The second electron miniband of a CdTe/CdMgTe superlattice with six layers in 16.5 nm

At zero in-plane momentum, an electron's envelope u(z) has H = −(d/dz) p (d/dz) + V, with p = (38.1/m) meV nm² for a relative mass m. These model layers repeat without end:

layer | material | d (nm) | V (meV) | m
1 | Cd0.7Mg0.3Te | 1.2 | 360 | 0.12
2 | CdTe | 6 | 0 | 0.1
3 | Cd0.9Mg0.1Te | 1.5 | 120 | 0.11
4 | Cd0.7Mg0.3Te | 2 | 360 | 0.12
5 | CdTe | 5 | 0 | 0.1
6 | Cd0.9Mg0.1Te | 0.8 | 120 | 0.11

Enclose miniband 2 for all Bloch vectors, in meV.

All bounds are rounded outwards (lower ones down, upper ones up). Widths, gaps and percentages come from the printed bounds.

A free (Neumann) cut lets u jump, so it can only lower the levels. A hard (Dirichlet) one forces u = 0, and can only raise them. Neither leaves any dependence on the Bloch vector. Cutting all six interfaces leaves boxes with levels V + p(jπ/d)², from j = 0 if free and j = 1 if hard. Here p ≈ 317.5, 381.0, 346.36, 317.5, 381.0, 346.36 and pπ²/d² ≈ 2176, 104.5, 1519, 783.4, 150.4, 5341. Rounded outwards, the free levels start 0, 0, 104 and the hard ones 105, 151, 418.

Cutting through the middles of layers 1 and 4 leaves two wells.

between layers | lowest free levels ≥ | lowest hard levels ≤
1 and 4 | 39.4, 155.3 | 54.3, 211.2
4 and 1 | 53.1, 203.0 | 73.5, 293.0

Sorted, these put miniband 2 in [53.1, 73.5] and miniband 3 above 155.3, which proves a gap between them.

Each level is certified by a count. A layer's solution with end values u and w gives ⟨H − E⟩ = a(u² + w²) − 2buw, where q = √(|E − V|/p), a = pq cot qd and b = pq/sin qd (hyperbolic if E < V). Adding these forms gives an exact Schur complement, a cyclic matrix in which neighbouring interfaces couple by −b (the last by +b if u is antiperiodic). So the levels below E number Σ ⌊qd/π⌋, over layers with E > V, plus that matrix's negative pivots (Wittrick–Williams).

By Floquet theory the bottom of miniband 2 is the second antiperiodic level. At E = 62.6, with p and q unrounded in the later columns:

layer | E − V | q | qd | a | b
1 | −297.4 | 0.9678 | 1.161 | 374.06 | 213.29
2 | 62.6 | 0.4053 | 2.432 | −179.85 | 237.06
3 | −57.4 | 0.4071 | 0.611 | 258.92 | 217.16
4 | −297.4 | 0.9678 | 1.936 | 320.36 | 90.59
5 | 62.6 | 0.4053 | 2.027 | −75.73 | 172.01
6 | −57.4 | 0.4071 | 0.326 | 448.15 | 425.39

From the interface before layer 1, the diagonal is 822.21, 194.21, 79.07, 579.28, 244.63, 372.42 and the corner entry 425.39. These rounded entries have pivots 822, 139, −326, 724, 233, 0.77, of the same signs as the exact ones, so the count is 0 + 1 = 1 and the bottom is above 62.6.

The top of miniband 2 is the second periodic level. At E = 66.2:

layer | E − V | q | qd | a | b
1 | −293.8 | 0.9620 | 1.154 | 372.83 | 213.83
2 | 66.2 | 0.4168 | 2.501 | −213.05 | 265.73
3 | −53.8 | 0.3941 | 0.591 | 257.20 | 217.99
4 | −293.8 | 0.9620 | 1.924 | 318.73 | 91.15
5 | 66.2 | 0.4168 | 2.084 | −89.54 | 182.32
6 | −53.8 | 0.3941 | 0.315 | 447.21 | 425.86

From the interface before layer 1, the diagonal is 820.04, 159.78, 44.15, 575.93, 229.19, 357.67 and the corner entry −425.86. These rounded entries have pivots 820, 104, −635, 651, 216, −1.3, of the same signs as the exact ones, so the count is 0 + 2 = 2 and the top is below 66.2.

Bisecting on the same count gives the levels for each choice of cut:

cut at | bottom ≥ | top ≤ | excess over the last row's width | time
every interface | 0 | 151 | 4277% | –
every barrier | 53.1 | 73.5 | 491% | 0.3 s
middle of layer 1 only | 57.1 | 68.5 | 230% | 91 ms on average
middle of layer 2 only | 48 | 156 | 3030% | –
middle of layer 3 only | 62.31 | 68.50 | 79% | –
middle of layer 4 only | 59.96 | 68.73 | 154% | –
middle of layer 5 only | 59 | 166 | 3001% | –
middle of layer 6 only | 45.8 | 86.4 | 1077% | –
no cut | 62.66 | 66.11 | – | 79 ms

The free cut in layer 1 loses about 5.6 at the bottom. Adding γu² just after it and subtracting γu² just before it changes nothing in the uncut crystal, but makes the bound 61.45 at γ = −190, 62.66 at γ = −380 and 58.45 at γ = −750 meV nm. These γ are chosen from the uncut crystal's edge state, as about half, once and twice its p(du/dz)/u ≈ −376 there.

With no cut, the bottom is also at most 62.67 and the top at least 66.10, so the width lies in [3.43, 3.45]. Miniband 1 ends in [45.78, 45.79], so the gap below lies in [16.87, 16.89]. Miniband 3 starts in [169.13, 169.14], so the gap above lies in [103.02, 103.04].